Temple and Schur bounds for Fe₄ as a sulfide-bridged cubane

All 4 sites are Fe²⁺ (s = 2). H = Σ J Sᵢ·Sⱼ over 6 bonds (model values, cm⁻¹):
J = 130 on 3–4
J = 110 on 2–4
J = 100 on 1–2, 1–3, 1–4
J = 80 on 2–3
Bound E(S), the lowest energy of total spin S, and find the ground state's spin.

Bounds are rounded outwards (lower ones down, upper ones up), and the squared elements w and the terms of Schur's sum are rounded up. Errors and differences come from the printed numbers.

With S(…) summing spins, H is H₀ = 80 S₂·S₃ + 110 S(2,3)·S₄ + 100 S₁·S(2,3,4) plus V = 20 S₃·S₄. If S(2,3) and S(2,3,4) have spins a and b, H₀ has Kambe's levels ε = −15 a(a+1) + 5 b(b+1) + 50 S(S+1) − 1110. Also 20 S₃·S₄ ≥ −20×2×(2 + 1) = −120.

By Weyl, a sector's nth level is at least its nth ε − 120; ρ is this bound for n = 2. Its first Kambe state has ⟨H⟩ = η ≥ E, where each bond of V adds J × projection factors × the dot product of the groups it joins. V's squared elements w to other states follow from 6j symbols, and only nonzero ones are listed. Temple gives E ≥ η − Σw/(ρ − η) if η < ρ. The Schur complement gives E ≥ L if L < ρ and Σ w/(ε − 120 − L) ≤ η − L.

S = 0, 5 multiplets: (a, b) = (4, 2) at ε = −1380, (3, 2) at −1260, (2, 2) at −1170, (1, 2) at −1110, …
  η = −1380 + 20×(1/2)×(−10) = −1480, and ρ = −1380.
  To (3, 2) at −1260: w = 20²×9/7 < 514.3
  Temple: E ≥ −1480 − 514.3/100 ≥ −1485.15.
  Schur: L = −1484.91 works, as 514.3/104.91 ≤ 4.903 ≤ 4.91.

S = 1, 12 multiplets: (a, b) = (4, 2) at ε = −1280, (4, 3) at −1250, (3, 1) at −1180, (3, 2) at −1160, …
  η = −1280 + 20×(1/2)×(−10) = −1380, and ρ = −1370.
  To (3, 2) at −1160: w = 20²×9/7 < 514.3
  Temple: E ≥ −1380 − 514.3/10 ≥ −1431.43, worse than Weyl's −1400.
  Schur: L = −1384.91 works, as 514.3/104.91 ≤ 4.903 ≤ 4.91.

Diagonalization certifies −1483.2699 ≤ E(0) ≤ −1483.2698. Errors from that upper end, relative to η − E ≈ −1480 + 1483.2698 = 3.2698, with Schur and Ritz keeping the lowest Kambe states exactly:
  Weyl: ≥ −1500 (512%)
  Temple: ≥ −1485.15 (58%)
  1 state: ≥ −1484.91 (50%), ≤ −1480 (100%)
  2 states: ≥ −1483.323 (1.6%), ≤ −1483.15 (3.7%)
  3 states: ≥ −1483.2713 (0.046%), ≤ −1483.2662 (0.11%)
Second-order perturbation theory, −1480 − 514.3/120 ≈ −1484.29, is too low by 31% of η − E.

For other spins Weyl gives E(2) ≥ −1200 from (4, 2), E(3) ≥ −900 from (4, 2), E(4) ≥ −500 from (4, 2), and no less for the rest. So S = 0 is lowest, by between −1384.91 + 1483.2698 = 98.3598 and −1380 + 1483.2699 = 103.2699 cm⁻¹.